Cutting a 12-site piece of the triangular lattice into fragments: lower bounds in the Hubbard model

The sites, with one orbital each, lie on a triangular grid:

   1
 2   3           4
   5   6   7   8   9
    10  11  12

The 20 nearest-neighbour bonds are 1–2–3, 5–6–7–8–9, 10–11–12, 1–3, 2–5, 3–5, 3–6, 4–8, 4–9, 5–10, 6–10, 6–11, 7–11, 7–12 and 8–12. The Hamiltonian is H = −t Σ hᵢⱼ + U Σ nᵢ↑nᵢ↓, where hᵢⱼ = Σσ (c†ᵢσ cⱼσ + h.c.) hops along a bond. Here t = 1 and U = 2, so energies are in units of t.

We bound E₀, the lowest energy of this finite lattice model with 11 electrons, using interacting pieces of at most six sites.

Bounds are rounded outwards (lower ones down, upper ones up, after a tiny safety margin that can shift even round values), unless marked “about”. Gaps and percentages come from the printed numbers.

From above, the best determinant found gives −12.839 and a Lanczos vector of spin 1/2 over 731,808 determinants gives E₀ ≤ −13.475, with a hopping energy of −17.1. For a lower bound, put xᵢ = nᵢ − 1 and qᵢ = xᵢ²/2. Since Σxᵢ = −1, the on-site terms equal 2Σqᵢ − 1, and any multiple μ(Σxᵢ + 1) can be subtracted. If H is cut into pieces, E₀ is at least the sum of their lowest eigenvalues, each taken over all electron numbers N and spins S (Anderson's bound).

Start with the bonds. Each term is shared equally among those of the 20 pieces that contain it. Here μ = −2.4, which leaves a constant of 1.4. Like pieces share a row.

piece | how many | N, S | energy ≥
−h₁₂ + q₁ + (2/3)q₂ + 1.2x₁ + 0.8x₂ | 1 | 2, 0 | −1.653
−h₁₃ + q₁ + 0.5q₃ + 1.2x₁ + 0.6x₃ | 3 | 2, 0 | −1.721
−h₂₃ + (2/3)q₂ + 0.5q₃ + 0.8x₂ + 0.6x₃ | 7 | 2, 0 | −1.737
−h₃₅ + 0.5(q₃ + q₅) + 0.6(x₃ + x₅) | 3 | 2, 0 | −1.766
−h₃₆ + 0.5q₃ + 0.4q₆ + 0.6x₃ + 0.48x₆ | 4 | 2, 0 | −1.791
−h₄₉ + q₄ + q₉ + 1.2(x₄ + x₉) | 1 | 1, 1/2 | −1.701
−h₆,₁₀ + 0.4q₆ + (2/3)q₁₀ + 0.48x₆ + 0.8x₁₀ | 1 | 2, 0 | −1.771

So E₀ ≥ 1.4 − 1.653 − 3×1.721 − 7×1.737 − 3×1.766 − 4×1.791 − 1.701 − 1.771 = −33.509. The pieces' ground states disagree: ⟨q₄⟩ is 0.220 in {4, 8} but 0.250 in {4, 9} (the symmetry-averaged trial state has 0.194). Moving a little of a term to the piece where it contributes the higher energy raises the sum.

The next table tunes the shares, then adds a free-electron piece that spans the whole graph (its minimum is −Σ|one-electron levels|), and then lets overlapping pieces trade terms Sᵢ·Sⱼ, xᵢxⱼ and longer hops that cancel in the sum. Each entry has its own tuned μ. A piece that lies inside a larger one is dropped.

pieces | how many | sites in each | equal | tuned | free piece | trades | gap/hopping energy | seconds
bonds | 20 | 2 | −33.47 | −33.17 | −16.92 | −16.92 | 20% | 1.9
stars (a site and its neighbours) | 6 | 5–6 | −16.27 | −14.85 | −14.57 | −14.16 | 4.0% | 8.0
connected triples | 34 | 3 | −24.12 | −19.18 | −15.80 | −15.66 | 13% | 7.3
triangles | 9 | 3 | −20.16 | −19.82 | −15.86 | −15.86 | 14% | 0.9
connected sets of four | 58 | 4 | −22.95 | −15.64 | −15.00 | −14.80 | 7.7% | 88
fused triangles (joined in pairs where they share a bond) | 8 | 3–4 | −17.26 | −15.95 | −15.03 | −14.92 | 8.5% | 1.9

For the stars, the three steps remove 51%, 10% and 15% of the equal shares' gap. Without the free piece, the tuned bonds, connected triples and triangles do worse than simply dropping U, which gives about −17.85.

Here is a whole certificate on the stars, with the shares from the column “free piece” rounded. Here μ = 0.16, which leaves a constant of −1.16. Two pieces are left with no terms. A piece's slack is its mean in the trial state less its bound.

piece | copies | N, S | energy ≥ | slack
−0.82h₁₂ − 0.77h₁₃ − 0.7h₂₃ − 0.72h₂₅ − 0.52h₃₅ − 0.3h₃₆ − 0.13h₅₆ + 2(q₁ + q₂) + 1.84q₃ + q₅ + 0.41q₆ − 0.15x₁ − 0.13x₂ − 0.22x₃ − 0.03x₅ + 0.11x₆ | 1 | 5, 1/2 | −2.191 | 0.191
−0.1h₃₅ − 0.18h₃₆ − 0.39h₅₆ − 0.57h₅,₁₀ − 0.19h₆₇ − 0.5h₆,₁₀ − 0.4h₆,₁₁ − 0.12h₇,₁₁ − 0.6h₁₀,₁₁ + 0.16q₃ + q₅ + 1.29q₆ + 0.19q₇ + 2q₁₀ + 1.23q₁₁ + 0.12(x₃ + x₇) + 0.04x₅ − 0.18x₆ − 0.13x₁₀ + 0.07x₁₁ | 1 | 6, 0 | −1.624 | 0.311
−0.74(h₄₈ + h₈₉) − 0.89h₄₉ − 0.11h₇₈ + 0.03h₇,₁₂ − 0.15h₈,₁₂ + 2(q₄ + q₉) + 0.03q₇ + 1.55q₈ + 0.05q₁₂ − 0.05(x₄ + x₉) + 0.03x₇ − 0.18x₈ + 0.05x₁₂ | 1 | 4, 0 | −1.783 | 0.075
−0.28h₆₇ − 0.12h₆,₁₁ − 0.42h₇₈ − 0.39(h₇,₁₁ + h₈,₁₂) − 0.56h₇,₁₂ − 0.52h₁₁,₁₂ + 0.3q₆ + 1.78q₇ + 0.45q₈ + 0.77q₁₁ + 1.95q₁₂ + 0.07x₆ − 0.12x₇ + 0.06x₈ − 0.07x₁₁ − 0.08x₁₂ | 1 | 5, 1/2 | −1.393 | 0.277
−0.18h₁₂ − 0.23h₁₃ − 0.3h₂₃ − 0.28h₂₅ − 0.38h₃₅ − 0.52h₃₆ − 0.26(h₄₈ + h₈₉) − 0.11h₄₉ − 0.48(h₅₆ + h₆,₁₁ + h₁₁,₁₂) − 0.43h₅,₁₀ − 0.53h₆₇ − 0.5h₆,₁₀ − 0.47(h₇₈ + h₇,₁₂) − 0.49h₇,₁₁ − 0.46h₈,₁₂ − 0.4h₁₀,₁₁ − 0.01x₁ − 0.03(x₂ + x₁₀) − 0.06x₃ − 0.11(x₄ + x₉) − 0.17x₅ − 0.16(x₆ + x₁₁) − 0.19x₇ − 0.04x₈ − 0.13x₁₂ | 1 | free | −6.432 | 0.254

So E₀ ≥ −1.16 − 2.191 − 1.624 − 1.783 − 1.393 − 6.432 = −14.583. The slacks add up to 1.108, which is this certificate's gap, and 28% of that lies in the piece on {3, 5, 6, 7, 10, 11}. The best entry in the table of all the cuts gives −14.16 ≤ E₀ ≤ −13.475.